Extinction rate of branching run-and-tumble particles

Each site of an infinite chain is empty (0) or holds a particle (moving right, R, or left, L). Strings of adjacent sites change as follows:
R → 0 and L → 0 at rate 1 each
R0 → 0R and 0L → L0 at rate 2 each
R → L and L → R at rate 1.5 each
R0 → RR and 0L → LL at rate 0.25 each
RL → LR at rate 0.75
Bound the gap α above the empty state: the supremum of the rates at which the mean particle number decays exponentially from every finite start.

Bounds are rounded outwards (lower ones down, upper ones up). Percentages come from the printed bounds.

Let [w] count the occurrences of a pattern w, with * for any site, and let a prime denote the expected rate of change. Empty sites can be eliminated, as in [R0] = [R] − [RL] − [RR]. Then
[L]′ = −2.25[L] + 1.5[R] − 0.25[LL] − 0.25[RL]
[R]′ = 1.5[L] − 2.25[R] − 0.25[RL] − 0.25[RR]
[LL]′ = 0.25[L] − 7.25[LL] + 1.5[LR] + 1.25[RL] + 2.25[L*L] − 0.25[LLL] − 1.5[LRL] + 1.25[RLL]
[RL]′ = 1.5[LL] − 5.75[RL] + 1.5[RR] + 4.5[R*L] − 3.75[RLL] − 3.75[RRL]
[RR]′ = 0.25[R] + 1.5[LR] + 1.25[RL] − 7.25[RR] + 2.25[R*R] − 1.5[RLR] + 1.25[RRL] − 0.25[RRR]

Lower bounds. These equations need not close. It is enough to find a combination F, at least a multiple of the particle number, with F′ ≤ −γF in every finite configuration; then α ≥ γ.
- F = [L] + [R] has F′ = −0.75[L] − 0.75[R] − 0.25[LL] − 0.5[RL] − 0.25[RR]. On the configurations R, L, RR, RL, LR, LL, −F′/F is 0.75, 0.75, 0.88, 1.00, 0.75, 0.88. In general −F′ − 0.75F = 0.25[RR] + 0.5[RL] + 0.25[LL] ≥ 0, so α ≥ 0.75.
- F = 15[L] + 15[R] − [LL] − 2[RL] − [RR] = 14[R] + 14[L] + [0L] + [R0] has F′ = −11.5[L] − 11.5[R] + 0.5[LL] − 3[LR] + 1.5[RL] + 0.5[RR] − 2.25[L*L] + 0.25[LLL] + 1.5[LRL] − 9[R*L] − 2.25[R*R] + 6.25[RLL] + 1.5[RLR] + 6.25[RRL] + 0.25[RRR]. On the configurations R, L, RR, RL, LR, LL, −F′/F is 0.77, 0.77, 0.78, 0.77, 0.87, 0.78. In general −F′ − 0.76F = 0.1[R] + 0.1[L] + 0.26[RR] + 0.02[RL] + 3[LR] + 0.26[LL] + 2.25[R0R] + 9[R0L] + 2[RRR] + 2.75[RRL] + 0.75[RLR] + 2.75[RLL] + 2.25[L0L] + 0.75[LRL] + 2[LLL] ≥ 0, so α ≥ 0.76.

Upper bounds. Ending the process once its particles span more than 2 sites only speeds the decay. The shapes R, L, RR, RL, LR, LL then have the generator G = [[−2.75,1.5,0.25,0,0,0], [1.5,−2.75,0,0,0,0.25], [2,0,−7.25,1.5,1.5,0], [1,1,1.5,−5.75,0.75,1.5], [1,1,1.5,0,−9.5,1.5], [0,2,0,1.5,1.5,−7.25]]. The vector f = (26, 26, 17, 24, 12, 17) has −Gf = (28.25, 28.25, 17.25, 26, 11, 17.25) ≤ 1.09f, so α ≤ 1.09. Widths 1, 2, 3, 5, 7 with f optimized give 1.25, 1.09, 0.968, 0.861, 0.817 (the last in 2 s).

An F with F′ ≥ −γF likewise gives α ≤ γ. Linear programs over the patterns up to each length, verified in integers, give:
length | α ≥ | α ≤ | seconds
1 | 0.750 | 1.00 | 0.2
2 | 0.769 | 0.936 | 0.2
3 | 0.775 | 0.888 | 0.3
4 | 0.778 | 0.853 | 0.7
5 | 0.778 | 0.828 | 7

So 0.778 ≤ α ≤ 0.817, a width of 4.8% of the upper bound. Counts of single sites reach 92% of the upper bound.